The head of the 2 ← 0 band of ²³Na³¹P

For the ³Σ⁻ state of ²³Na³¹P, with electron spin ignored, let ρ = r/(2.659 Å) > 0 be the scaled bond length and z = 1 − 1/ρ. At rotational quantum number J, in cm⁻¹,

H_J = 0.1807(−d²/dρ² + J(J + 1)/ρ²) + V, V = 106300z² − 100000z³ − 92000z⁴ − 180000z⁵ + 2700000z⁶.

The constant B = 0.1807 belongs to the reduced mass 13.196 u. V was fitted to CCSD(T)/def2-TZVPP energies from 2.32 to 3.21 Å (rms error 1 cm⁻¹ about its unrounded minimum) and made to keep a single well outside that range; the rounded numbers define H_J.

Its eigenvalues are E(v, J), v = 0, 1, …. The R branch has lines R(J) = E(2, J + 1) − E(0, J). Find a J at which they stop rising and turn back, and prove it. All claims are about this model, not about experiment.

Bounds, including derived ones, are rounded outwards (lower ones down, upper ones up). Widths come from the rounded bounds, not all of which are printed.

An uncertified grid solution has rotational constants B₀ = 0.180011 and B₂ = 0.177235. With m = J + 1 the lines are then near 545.04 + 0.357246m − 0.002776m², highest at J ≈ 63.3. The centrifugal term −4Dm³, with D = 0.1807²/106300 = 3.07×10⁻⁷, moves this to 60.8, and the grid's own lines peak at J = 61. A proof needs opposite signs for

R(61) − R(60) = E(2, 62) − E(2, 61) − E(0, 61) + E(0, 60),
R(62) − R(61) = E(2, 63) − E(2, 62) − E(0, 62) + E(0, 61).

Upper bounds alone decide neither. Sharp lower bounds up to v = 2 need a rough one on v = 3. Sturm's theorem gives V ≥ 83000z² on z < 1. This Kratzer potential has the exact levels 83000·(1 − g/n²), with g = 83000/0.1807 = 459324.848 and n = v + ½ + √(g + (J + ½)²). Hence E(3, 60) ≥ 1496.8 (n = 683.930083), E(3, 61) ≥ 1518.1 (n = 684.019726), E(3, 62) ≥ 1539.8 (n = 684.110827) and E(3, 63) ≥ 1561.9 (n = 684.203385).

At J = 62, the 3 functions ρ^(755.2 + k) exp(−745ρ), k = 0, 1, 2, have Ritz values θ = 836.655, 1105.368, 1371.030, rounded up. The residuals (H − θᵢ)φᵢ of the Ritz vectors have the Gram matrix

G ≈ [18.117, −6.2092, 0.95919; −6.2092, 73.062, −24.286; 0.95919, −24.286, 176.33].

The distances to 1539.8 are d = 703.15, 434.43, 168.77. Lehmann's lower bounds are the eigenvalues of the matrix form of Temple's formula,

θᵢδᵢⱼ − Gᵢⱼ/√(dᵢdⱼ) ≈ [836.629, 0.011, −0.003; 0.011, 1105.199, 0.090; −0.003, 0.090, 1369.984],

namely E(0, 62) ≥ 836.628, E(1, 62) ≥ 1105.199 and E(2, 62) ≥ 1369.984.

The table's first two rows take their upper bounds from ρ^755.2 to ρ^757.2, times exp(−745ρ), and each later row adds one power at either end. Widths of enclosures are relative to 2B = 0.3614, the spacing of lines near the band's origin. Bounds that are not printed are kept to 7 decimals. Lehmann's times leave out optimizing the Kratzer potential and the exponents.

lower bounds | width of E(0, 62) | width of E(2, 62) | R(61) − R(60) | R(62) − R(61) | time
Kratzer | 4420% | 19300% | [−86, 86] | [−86, 86] | 300 ms
Lehmann, 3 functions | 7.5% | 289% | [−1.1, 1.1] | [−1.1, 1.1] | 30 ms
Lehmann, 5 functions | 0.0036% | 280% | [−1.1, 1.1] | [−1.1, 1.1] | 30 ms
Lehmann, 7 functions | 0.00011% | 0.28% | [−0.0003, 0.0018] | [−0.0064, −0.0043] | 30 ms
Lehmann, 9 functions | 2.8×10⁻⁵% | 0.0099% | [0.000671, 0.000738] | [−0.005406, −0.005328] | 30 ms
Lehmann, 11 functions | 2.8×10⁻⁵% | 0.00011% | [0.0007063, 0.0007073] | [−0.0053653, −0.0053643] | 40 ms

Both signs are first decided with 9 functions. The last row gives

J | E(0, J) | E(2, J + 1) | R(J)
60 | [792.9224258, 792.9224259] | [1349.1273867, 1349.1273871] | [556.2049608, 556.2049613]
61 | [814.6045475, 814.6045476] | [1370.8102152, 1370.8102156] | [556.2056676, 556.2056681]
62 | [836.6327336, 836.6327337] | [1392.8330365, 1392.8330369] | [556.2003028, 556.2003033]

So the R branch of ²³Na³¹P turns back at J = 61, about 11.2 cm⁻¹ above the band's origin. The rigid estimate 63.3 is 2 lines too late, and the corrected one, 60.8, names the right line.

Gaps and ratios use the printed bounds unless stated. Intermediate decimals and uncertified values are each rounded from full precision, but the formula for the lines and both estimates of J use the printed constants.